Which excitation classes a density-matrix bound needs: CuF₄⁻, (12e, 8o)

The model geometry is planar D4h, with these bond lengths in Å: each Cu–F 1.73. H is the Coulomb Hamiltonian of 12 electrons in the 8 natural orbitals of a ¹Ag CASSCF/cc-pVDZ solution, with 27 inner orbitals (7 ag, 1 b₁g, 1 b₂g, 2 b₃g, 6 b₁u, 6 b₂u, 4 b₃u) kept full. This finite model is defined by its integrals in double precision, and its lower bounds say nothing about the continuum.

Orbitals (D2h labels; main atomic weights; outer means beyond the valence shells):
1 (b₃g): Cu 3d
2 (ag): σ(Cu–F); F 2p 76%, non-valence 17%
3 (b₁g), 4 (b₂g), 5 (ag): Cu 3d
6 (ag): σ(Cu–F); F 2p 62%, Cu 3d 38%
7 (ag): σ*(Cu–F); Cu 3d 59%, F 2p 36%
8 (ag): outer Cu d

The determinant Φ with occupations |22222200⟩ lies at −2036.7732 hartree. E is H's lowest singlet eigenvalue, in millihartree (mEh) from there, and −E will be called the correlation energy. If operators are sorted by whether each index is filled or empty in Φ, which classes tighten the lower bound?

Energy bounds are rounded outwards (lower ones down, upper ones up). The gaps and percentages that follow come from the printed numbers.

⟨H⟩ is linear in the one- and two-electron density matrices (the moments), so its minimum under conditions that every state obeys is a lower bound, here certified in interval arithmetic. The minimizing moments are called the optimum. With annihilators a, occupations n = a†a and their total N, ⟨B†B⟩ ≥ 0 for any linear combination B of monomials aa (D), a†a† (Q) or a†a (G). For aaa (T1) or a†aa (T2), the three-electron terms cancel in ⟨B†B + BB†⟩ ≥ 0. The moments are spin-invariant, and obey the sum rules ⟨X(N − 12)⟩ = ⟨XS_z⟩ = 0 for X = 1 or a†a.

Full CI (108 ¹Ag functions) gives a state Ψ with the leading weights |22222200⟩ 0.945, |22222020⟩ 0.027, |22220220⟩ 0.0073, |22221111⟩ 0.0071, |22202220⟩ 0.0040, |22022220⟩ 0.0040 and occupations 1.999, 1.998, 1.992, 1.992, 1.972, 1.936, 0.096, 0.014. Ψ proves E ≤ −71.9511 and is numerically exact, so a lower bound's gap to that is its own slack. DQG gives E ≥ −74.25 in 0.2 s, a gap of 2.2989 mEh, or 3.2% of the correlation energy.

Write o for an annihilator on the filled orbitals 1, 2, 3, 4, 5 and 6, and v for one on the empty 7 and 8. The column Φ has ⟨B†B⟩, or ⟨B†B + BB†⟩, in Φ for a monomial B on distinct spin orbitals. Moments are uncertified. Barring one class of monomials from the B of DQG gives:
class | monomials | Φ | E ≥ without it | factor on the gap
oo (D) | C(12,2) = 66 | 1 | −74.53 | ×1.12
ov (D) | 12×4 = 48 | 0 | −74.32 | ×1.03
vv (D) | C(4,2) = 6 | 0 | −74.53 | ×1.12
o†o† (Q) | C(12,2) = 66 | 0 | −106.4 | ×15.0
o†v† (Q) | 12×4 = 48 | 0 | −79.29 | ×3.19
v†v† (Q) | C(4,2) = 6 | 1 | −90.97 | ×8.27
o†o (G) | 12×12 = 144 | 0 | −79.18 | ×3.14
o†v (G) | 12×4 = 48 | 0 | −206.3 | ×58.4
v†o (G) | 4×12 = 48 | 1 | −202.6 | ×56.8
v†v (G) | 4×4 = 16 | 0 | −75.39 | ×1.50

Without o†o†, the optimum violates Q, for example on orbitals 3 [Cu 3d] and 7 [σ*(Cu–F)]. Take B₁ = a†₇↑a†₇↓ and B₂ = a†₃↑a†₃↓.
rounded mean of | Ψ | optimum
B₁†B₁ = (1−n₇↑)(1−n₇↓) = 1 − n₇↑ − n₇↓ + n₇↑n₇↓ | 0.948 | 0.810
B₂†B₂ = (1−n₃↑)(1−n₃↓) = 1 − n₃↑ − n₃↓ + n₃↑n₃↓ | 0.004 | −0.012
B₁†B₂ = a₇↓a₇↑a†₃↑a†₃↓ = a†₃↑a†₃↓a₇↓a₇↑ | −0.062 | −0.168
The last column's −0.012 for B₂ is already impossible, and the cross term makes it worse. For B = B₁ + 3B₂, ⟨B†B⟩ = 0.810 − 9×0.012 − 6×0.168 = −0.306, against 0.612 in Ψ.

Without o†v, the optimum violates G, for example on orbitals 5 [Cu 3d], 6 [σ(Cu–F)], 7 [σ*(Cu–F)] and 8 [outer Cu d]. Take B₁ = a†₇↑a₆↑, B₂ = a†₆↓a₇↓ and B₃ = a†₅↑a₈↑.
rounded mean of | Ψ | optimum
B₁†B₁ = n₆↑(1−n₇↑) = n₆↑ − n₆↑n₇↑ | 0.952 | 0.929
B₂†B₂ = (1−n₆↓)n₇↓ = n₇↓ − n₆↓n₇↓ | 0.032 | 0.065
B₃†B₃ = (1−n₅↑)n₈↑ = n₈↑ − n₅↑n₈↑ | 0.007 | 0.055
B₁†B₂ = a†₆↑a₇↑a†₆↓a₇↓ = a†₆↑a†₆↓a₇↓a₇↑ | −0.161 | −0.229
B₁†B₃ = a†₆↑a₇↑a†₅↑a₈↑ = −a†₅↑a†₆↑a₈↑a₇↑ | 0.038 | 0.223
B₂†B₃ = a†₇↓a₆↓a†₅↑a₈↑ = −a†₅↑a†₇↓a₈↑a₆↓ | −0.008 | 0.003
For B = B₁ + 2B₂ − 2B₃, the last column gives ⟨B†B⟩ = 0.929 + 4×0.065 + 4×0.055 − 4×0.229 − 4×0.223 − 8×0.003 = −0.423, against 0.376 in Ψ.

Now add one three-index class to DQG. An eigenvalue is the least value of a condition's mean square over B with coefficients of norm 1, here at the DQG optimum (– if above −10⁻⁵).
class | monomials | Φ | eigenvalue | E ≥ | gap closed
ooo (T1) | C(12,3) = 220 | 1 | – | −74.25 | 0%
oov (T1) | C(12,2)×4 = 264 | 0 | −0.00056 | −74.11 | 6.1%
ovv (T1) | 12×C(4,2) = 72 | 0 | −0.0014 | −73.944 | 13%
vvv (T1) | C(4,3) = 4 | 1 | – | −74.25 | 0%
o†oo (T2) | 12×C(12,2) = 792 | 0 | −0.00005 | −74.24 | 0.4%
o†ov (T2) | 12×12×4 = 576 | 0 | −0.0016 | −73.564 | 30%
o†vv (T2) | 12×C(4,2) = 72 | 1 | – | −74.25 | 0%
v†oo (T2) | 4×C(12,2) = 264 | 1 | – | −74.25 | 0%
v†ov (T2) | 4×12×4 = 192 | 0 | −0.0012 | −73.872 | 16%
v†vv (T2) | 4×C(4,2) = 24 | 0 | – | −74.25 | 0%

Within o†ov, the DQG optimum violates T2, for example on orbitals 5 [Cu 3d], 6 [σ(Cu–F)], 7 [σ*(Cu–F)] and 8 [outer Cu d]. Take B₁ = a†₆↓a₇↑a₅↓ and B₂ = a†₆↓a₈↓a₆↑ (braces are anticommutators).
rounded mean of | Ψ | DQG
{B₁†, B₁} = n₅↓(1−n₆↓)n₇↑ + (1−n₅↓)n₆↓(1−n₇↑) = n₆↓ − n₅↓n₆↓ + n₅↓n₇↑ − n₆↓n₇↑ | 0.0301 | 0.0321
{B₂†, B₂} = n₆↑(1−n₆↓)n₈↓ + (1−n₆↑)n₆↓(1−n₈↓) | 0.0032 | 0.0017
{B₁†, B₂} = [(1−n₆↓) + n₆↓]a†₅↓a†₇↑a₈↓a₆↑ = a†₅↓a†₇↑a₈↓a₆↑ | 0.0082 | 0.0089
In the last column the cross term's size exceeds the Cauchy–Schwarz limit √(0.0321×0.0017) = 0.0074. For B = B₁ − 3B₂, ⟨B†B + BB†⟩ = 0.0321 + 9×0.0017 − 6×0.0089 = −0.0060, against 0.0097 in Ψ. Alone, this 2×2 block gives E ≥ −74.10, closing 6.5% of the gap.

Two classes in the same B also bring their cross terms. The best six of the 21 pairs within T1 or T2:
pair | their separate shares | E ≥ | gap closed
o†ov with v†ov | 30% and 16% | −73.118 | 49%
o†ov with v†oo | 30% and 0% | −73.226 | 45%
o†oo with o†ov | 0.4% and 30% | −73.318 | 41%
o†oo with v†ov | 0.4% and 16% | −73.397 | 37%
o†ov with v†vv | 30% and 0% | −73.442 | 35%
ooo with ovv | 0% and 13% | −73.511 | 32%

Across o†ov and v†ov, the DQG optimum violates T2, for example on orbitals 5 [Cu 3d], 6 [σ(Cu–F)], 7 [σ*(Cu–F)] and 8 [outer Cu d]. Take B₁ = a†₇↓a₈↑a₆↑, B₂ = a†₆↓a₇↑a₅↑ and B₃ = a†₇↓a₇↑a₅↑, with {B₁†, B₂} = 0.
rounded mean of | Ψ | DQG
{B₁†, B₁} = n₆↑(1−n₇↓)n₈↑ + (1−n₆↑)n₇↓(1−n₈↑) = n₇↓ − n₆↑n₇↓ + n₆↑n₈↑ − n₇↓n₈↑ | 0.03013 | 0.03194
{B₂†, B₂} = n₅↑(1−n₆↓)n₇↑ + (1−n₅↑)n₆↓(1−n₇↑) | 0.03000 | 0.03169
{B₃†, B₃} = n₅↑n₇↑(1−n₇↓) + (1−n₅↑)(1−n₇↑)n₇↓ | 0.00429 | 0.00364
{B₁†, B₃} = [(1−n₇↓) + n₇↓]a†₆↑a†₈↑a₇↑a₅↑ = a†₆↑a†₈↑a₇↑a₅↑ | 0.00963 | 0.01071
{B₂†, B₃} = −[n₅↑n₇↑ − (1−n₅↑)(1−n₇↑)]a†₇↓a₆↓ = (1 − n₅↑ − n₇↑)a†₇↓a₆↓ | −0.00132 | −0.00284
For B = 3B₁ − B₂ − 9B₃, the last column gives ⟨B†B + BB†⟩ = 9×0.03194 + 0.03169 + 81×0.00364 − 54×0.01071 − 18×0.00284 = −0.01547, against 0.10488 in Ψ. Alone, this 3×3 block gains next to nothing.

Across o†ov and v†oo, the DQG optimum violates T2, for example on orbitals 5 [Cu 3d], 6 [σ(Cu–F)], 7 [σ*(Cu–F)] and 8 [outer Cu d]. Take B₁ = a†₇↓a₆↑a₅↑, B₂ = a†₆↓a₇↑a₅↑ and B₃ = a†₆↓a₈↑a₆↑.
rounded mean of | Ψ | DQG
{B₁†, B₁} = n₅↑n₆↑(1−n₇↓) + (1−n₅↑)(1−n₆↑)n₇↓ = n₇↓ + n₅↑n₆↑ − n₅↑n₇↓ − n₆↑n₇↓ | 0.9461 | 0.9465
{B₂†, B₂} = n₅↑(1−n₆↓)n₇↑ + (1−n₅↑)n₆↓(1−n₇↑) | 0.0300 | 0.0317
{B₃†, B₃} = n₆↑(1−n₆↓)n₈↑ + (1−n₆↑)n₆↓(1−n₈↑) | 0.0043 | 0.0040
{B₁†, B₂} = −[n₅↑ + (1−n₅↑)]a†₆↑a†₆↓a₇↓a₇↑ = −a†₆↑a†₆↓a₇↓a₇↑ | 0.1610 | 0.1683
{B₁†, B₃} = −[n₆↑ + (1−n₆↑)]a†₅↑a†₆↓a₈↑a₇↓ = −a†₅↑a†₆↓a₈↑a₇↓ | 0.0444 | 0.0449
{B₂†, B₃} = [(1−n₆↓) + n₆↓]a†₅↑a†₇↑a₈↑a₆↑ = a†₅↑a†₇↑a₈↑a₆↑ | 0.0096 | 0.0107
For B = B₁ − 7B₂ + 7B₃, the last column gives ⟨B†B + BB†⟩ = 0.9465 + 49×0.0317 + 49×0.0040 − 14×0.1683 + 14×0.0449 − 98×0.0107 = −0.0804, against 0.0536 in Ψ. Alone, this 3×3 block gives E ≥ −73.951, closing 13% of the gap.

From the best pair, classes are added according to the eigenvalue that they expose at the last optimum.
added | eigenvalue | spin-adapted operators | E ≥ | gap over −E | DQG gap closed | seconds
o†ov, v†ov | −0.0019 | 288 | −73.118 | 1.6% | 49% | 0.4
v†oo | −0.0013 | 390 | −72.682 | 1.0% | 68% | 0.5
o†vv | −0.00050 | 420 | −72.421 | 0.65% | 80% | 0.6
o†oo | −0.00020 | 726 | −72.1284 | 0.25% | 92% | 1.9
v†vv | −0.00008 | 736 | −72.0186 | 0.094% | 97% | 1.8
ooo, oov, ovv, vvv | not calculated | 960 | −72.0186 | 0.094% | 97% | 2.2

With 30% of the operators, o†ov and v†ov bring 51% of what all of T1 and T2 bring.